Is there a complete gap above band 1 of a square lattice with plane group p4mm?

An atom in the infinite continuum has H = −∇² + V with

V = −0.8 (cos x + cos y) + 0.5 (cos 2x + cos 2y) + 0.4 (cos 2x cos y + cos x cos 2y).

Lengths are in units of a/2π and energies of (2πħ/a)²/2m, for a square of side a. Reciprocal vectors G = (h, j) have integer entries, and |G|² = h² + j². Bound Δ = min E₂(k) − max E₁(k), over the whole Brillouin zone of the primitive cell.

Bounds are rounded outwards (lower ones down, upper ones up), and squared distances are rounded up. Percentages and bounds on Δ come from the printed numbers, unless marked “before rounding” or “by slope”.

Term by term V ≥ −(0.8×2 + 0.5×2 + 0.4×2) = −3.4, and subdividing the cell proves V ≥ v = −1.54. Treated as separate oscillators (uncertified), the wells give no gap above band 1, to the digits shown.

well at (in units of π) | per primitive cell | V | curvatures κ | quanta √(2κ) | lowest level
(0.37, 0.37) | 4 | −1.54 | 1.13, 3.30 | 1.50, 2.57 | 0.50

Symmetry and time reversal leave 1/8 of the zone, a triangle with corners Γ = (0, 0), X = (1/2, 0) and M = (1/2, 1/2), where |k|² ≤ 1/2. Plane waves up to a cutoff give upper bounds. On the rest H(k) ≥ d(G) = (|G| − |k|max)² − 1.54. If every d exceeds 0.5, subtracting Σ V|G⟩⟨G|V/(d − 0.5) over them (Schur) gives a lower matrix, whose levels below 0.5 are lower bounds at every k. Where a coarse search puts the edges, the two matrices give:

G² up to | waves | least d | E₁ at M | E₂ at X
2 | 9 | (√4 − 0.707)² − 1.54 ≈ 0.1 | ≤ −0.303, no lower bound | ≤ 0.265, no lower bound
5 | 21 | (√8 − 0.707)² − 1.54 ≈ 3.0 | [−0.371, −0.327] | [0.106, 0.127]
13 | 45 | (√16 − 0.707)² − 1.54 ≈ 9.3 | [−0.34958, −0.34941] | [0.1167, 0.1180]
29 | 97 | (√32 − 0.707)² − 1.54 ≈ 23.0 | [−0.349517, −0.349516] | [0.117071, 0.117073]

With 97 waves, the symmetry points and corners show that Δ ≤ 0.118 + 0.35 = 0.468:

k | levels for V = 0 | E₁ | E₂
Γ | 0, 1 (×4) | [−0.478, −0.477] | [0.365, 0.366]
X | 1/4 (×2) | [−0.415, −0.414] | [0.117, 0.118]
M | 1/2 (×4) | [−0.350, −0.349] | [0.163, 0.164]

In between, use that H(k) − |k|² is affine in k. Cut the domain into six cells and freeze the lowest state of each centre. Its energy is at least E₁ and convex in k, so the corners prove E₁ ≤ −0.334:

corners | top Ritz value there
Γ, (1/4, 0), (1/4, 1/4) | −0.457, −0.440, −0.398
(1/4, 0), X, (1/4, 1/4) | −0.437, −0.370, −0.396
(1/4, 1/4), X, (1/2, 1/4) | −0.377, −0.387, −0.368
(1/4, 1/4), (1/2, 1/4), (3/8, 3/8) | −0.399, −0.358, −0.364
(3/8, 3/8), (1/2, 1/4), (1/2, 3/8) | −0.358, −0.374, −0.355
(3/8, 3/8), (1/2, 3/8), M | −0.358, −0.355, −0.334

For E₂, cut the domain afresh, and in each cell add to the lower matrix a large multiple of the projector on the centre's lowest state. That has rank one, so the least eigenvalue μ is still at most E₂. For any point c, μ − |k − c|² is concave in k, so its least value at the corners bounds the whole cell. With rounded entries this gives E₂ ≥ 0.098:

corners | μ there | c | squared distance to c | least difference
Γ, (1/4, 0), (1/4, 1/4) | 0.348, 0.224, 0.234 | (0.25, 0.1) | 0.073, 0.010, 0.023 | 0.211
(1/4, 0), (3/8, 0), (3/8, 1/8) | 0.221, 0.146, 0.152 | (0.38, 0.04) | 0.019, 0.002, 0.008 | 0.144
(1/4, 0), (3/8, 1/8), (1/4, 1/4) | 0.227, 0.147, 0.235 | (3/8, 1/8) | 0.032, 0, 0.032 | 0.147
(1/4, 1/4), X, (1/2, 1/4) | 0.207, 0.105, 0.127 | (0.5, 0.08) | 0.092, 0.007, 0.029 | 0.098
(1/4, 1/4), (1/2, 1/4), M | 0.211, 0.126, 0.114 | (0.5, 0.4) | 0.085, 0.023, 0.010 | 0.103
(3/8, 0), X, (3/8, 1/8) | 0.146, 0.105, 0.152 | X | 0.016, 0, 0.032 | 0.105

Conversely, E₁ ≥ −0.34951637 at M and E₂ ≤ 0.11707221 at X, so Δ ≤ 0.46658858. The slack is the distance to that, as a share of its size. Now bisect the worst cell repeatedly, each half keeping its parent's bound if that is better. Here the corner values and distances aren't rounded. For comparison, the last column uses only that √(E + 1.54) has slope at most 1 in k, with at least as many cells.

cells | max E₁ ≤ | min E₂ ≥ | Δ ≥ | slack | time | Δ ≥, by slope
1 + 1 | −0.196 | −0.011 | 0.185 | 60% | 10 ms | −1.167
6 + 6 | −0.334 | 0.098 | 0.432 | 7.4% | 82 ms | −0.278
24 + 24 | −0.34951 | 0.11693 | 0.46644 | 0.032% | 0.3 s | 0.159
24 + 100 | −0.34951611 | 0.11707159 | 0.46658770 | 0.00019% | 1.1 s | 0.356

So 0.46658770 ≤ Δ ≤ 0.46658858, and the gap is complete. Before rounding, the cutoff's uncertainty in the two levels behind the upper bound makes up 93% of this interval. Discarding the cells whose bounds rule them out puts the maximum within 0.00098 of M and the minimum within 0.002 of X, up to symmetry, so the gap is indirect.

The same proof at other depths gives:

V scaled by | max E₁ | min E₂ | Δ
0.25 | [0.296, 0.297] | [0.313, 0.314] | [0.016, 0.018]
0.5 | [0.086, 0.087] | [0.306, 0.307] | [0.219, 0.221]
0.75 | [−0.129, −0.128] | [0.236, 0.237] | [0.364, 0.366]
1 | [−0.34951637, −0.34951611] | [0.11707159, 0.11707221] | [0.46658770, 0.46658858]